Bound states of a waveguide junction with three leads

· · · · · ↑ · ·
· · · · · A B →
· · · · · · C ·
· · · · · D E F
· · · · G H I ·
← J K L M N · ·
· O P Q · · · ·
· · R · · · · ·

A to R are unit squares. Each arrow continues its row or column to infinity. With hard walls, bound the eigenvalues λₙ of −∇² below the continuum.

Bounds are rounded outwards (lower ones down, upper ones up). Gaps and binding energies come from the printed numbers.

The leads are 1 wide, so the continuum's edge is π² = 9.869604. Hersch's method gives each shared border its own number p, and adds p∫ψ² over that border to the energy on one side and −p∫ψ² on the other, which changes nothing in total. Each piece then separates into intervals with these Robin coefficients at their ends (∞ at walls), and λ₁ is at least the lowest piece's level. The table gives each interval's two coefficients and its ground state, with rounded constants and coordinates measured within the piece, and adds up the exact levels, each rounded down.

piece | x ends: ground state | y ends: ground state | level ≥
A | (∞, −1.8): sinh(1.68x) | (∞, 2.65): sin(2.40y) | −2.82 + 5.78 = 2.96
B | (1.8, 2.65): cos(1.77x − 0.79) | (−1.1, ∞): sinh(0.553(1−y)) | 3.14 − 0.31 = 2.83
C | (∞, ∞): sin(πx) | (−2.6, 1.1): cosh(2.61(1−y) + 0.45) | 9.86 − 6.82 = 3.04
D | (∞, 0): sin(πx/2) | (−0.8, ∞): sin(0.759(1−y)) | 2.46 + 0.57 = 3.03
E | (0, 2.6): cos(1.15x) | (0.1, 2.6): sin(1.22(1−y) + 0.44) | 1.33 + 1.47 = 2.80
F | (−2.6, ∞): sinh(2.57(1−x)) | (∞, ∞): sin(πy) | −6.61 + 9.86 = 3.25
G | (∞, −0.6): sin(1.05x) | (−0.3, ∞): sin(1.35(1−y)) | 1.10 + 1.82 = 2.92
H | (0.6, 0.8): cos(1.12x − 0.49) | (1, 0.8): cos(1.25y − 0.68) | 1.24 + 1.55 = 2.79
I | (−0.8, ∞): sin(0.759(1−x)) | (∞, −0.1): sin(1.50y) | 0.57 + 2.26 = 2.83
J | (2.65, −0.5): sin(0.688x + 0.25) | (0, ∞): cos(πy/2) | 0.47 + 2.46 = 2.93
K | (0.5, 0.3): cos(0.861x − 0.53) | (−0.2, ∞): sin(1.43(1−y)) | 0.74 + 2.05 = 2.79
L | (−0.3, 0): cosh(0.577(1−x)) | (0.4, ∞): sin(1.79(1−y)) | −0.34 + 3.20 = 2.86
M | (0, −0.2): cosh(0.463x) | (∞, 0.3): sin(1.74y) | −0.22 + 3.03 = 2.81
N | (0.2, ∞): sin(1.69(1−x)) | (∞, −1): y | 2.85
O | (∞, −0.8): sin(0.759x) | (∞, 0): sin(πy/2) | 0.57 + 2.46 = 3.03
P | (0.8, 0.5): cos(1.08x − 0.64) | (2.6, 0.2): sin(1.27y + 0.45) | 1.15 + 1.61 = 2.76
Q | (−0.5, ∞): sin(1.17(1−x)) | (∞, −0.4): sin(1.26y) | 1.35 + 1.59 = 2.94
R | (∞, ∞): sin(πx) | (∞, −2.6): sinh(2.57y) | 9.86 − 6.61 = 3.25

The leads at A, B and J, with p = −2.65, have π² − 2.65² ≥ 2.84. So λ₁ ≥ 2.76.

Cutting off a lead 1.5 widths down with a Robin wall of coefficient κ leaves a tail that costs at least its threshold minus κ². So λₙ is at least the smaller of that and the cut region's n-th level, which finite elements bound by Lehmann–Goerisch. The same functions, with tails that decay at the rate κ, give upper bounds. Binding is the edge minus the upper bound.

n | κ | lower | upper | binding/edge | gap/binding
1 | 2.589 | 3.16426 | 3.16435 | 67.9% | 0.0013%
2 | 2.523 | 3.50101 | 3.50106 | 64.5% | 0.00079%
3 | 2.192 | 5.06208 | 5.06216 | 48.7% | 0.0017%
4 | 1.907 | 6.23075 | 6.23083 | 36.9% | 0.0022%
5 | 1.506 | 7.60033 | 7.60047 | 23.0% | 0.0062%
6 | 1.267 | 8.26200 | 8.26217 | 16.3% | 0.011%
7 | 1.022 | 8.82414 | 8.82435 | 10.6% | 0.020%

Neumann cuts 0.5 widths down the leads leave level 8 at or above 9.929, so exactly seven levels lie below the edge. The maps give the trial probabilities in percent (uncertified), with the sign of ψ, or ± where both signs matter.

n = 1, with under 1% in the leads:
 ·  ·  ·  · <1 <1  ·
 ·  ·  ·  ·  · <1  ·
 ·  ·  ·  · <1 <1 <1
 ·  ·  · <1  1 <1  ·
 9 25 10  1 <1  ·  ·
10 33 10  ·  ·  ·  ·
 ·  1  ·  ·  ·  ·  ·

n = 2, with under 1% in the leads (rounding makes the sum 99%):
  ·   ·   ·   ·  <1  <1   ·
  ·   ·   ·   ·   ·  <1   ·
  ·   ·   ·   · +12 +14  <1
  ·   ·   ·  +9 +35 +12   ·
 <1  <1  <1  +7  +9   ·   ·
 <1  −1  <1   ·   ·   ·   ·
  ·  <1   ·   ·   ·   ·   ·

n = 3, with under 1% in the leads:
  ·   ·   ·   ·  <1  <1   ·
  ·   ·   ·   ·   ·  +2   ·
  ·   ·   ·   ·  +8 +24  +1
  ·   ·   · −13  ±9  +8   ·
 +1  <1  −2 −20 −12   ·   ·
 <1  <1  <1   ·   ·   ·   ·
  ·  <1   ·   ·   ·   ·   ·

n = 4, with 2% in the leads:
  ·   ·   ·   ·  <1  <1   ·
  ·   ·   ·   ·   ·  <1   ·
  ·   ·   ·   ·  <1  −1  <1
  ·   ·   ·  +1  +1  <1   ·
+23  ±8 −23  ±1  +1   ·   ·
+16  ±7 −16   ·   ·   ·   ·
  ·  <1   ·   ·   ·   ·   ·

n = 5, with 11% in the leads:
  ·   ·   ·   · +17 +49   ·
  ·   ·   ·   ·   · +14   ·
  ·   ·   ·   ·  −1  +3  <1
  ·   ·   ·  <1  −2  −1   ·
 <1  <1  <1  +2  <1   ·   ·
 <1  <1  <1   ·   ·   ·   ·
  ·  <1   ·   ·   ·   ·   ·

n = 6, with 3% in the leads:
  ·   ·   ·   ·  −3  −5   ·
  ·   ·   ·   ·   ·  ±3   ·
  ·   ·   ·   ·  ±2 +21  +4
  ·   ·   ·  ±2 −16  ±2   ·
 +6  ±1  +5 +14  ±1   ·   ·
 ±1  −8  ±1   ·   ·   ·   ·
  ·  −2   ·   ·   ·   ·   ·

n = 7, with 4% in the leads:
  ·   ·   ·   ·  −1  −1   ·
  ·   ·   ·   ·   ·  +2   ·
  ·   ·   ·   ·  −1  +8  +2
  ·   ·   ·  +1  −5  −1   ·
−11  −8 −11  ±2  +1   ·   ·
 ±3 +28  ±2   ·   ·   ·   ·
  ·  +8   ·   ·   ·   ·   ·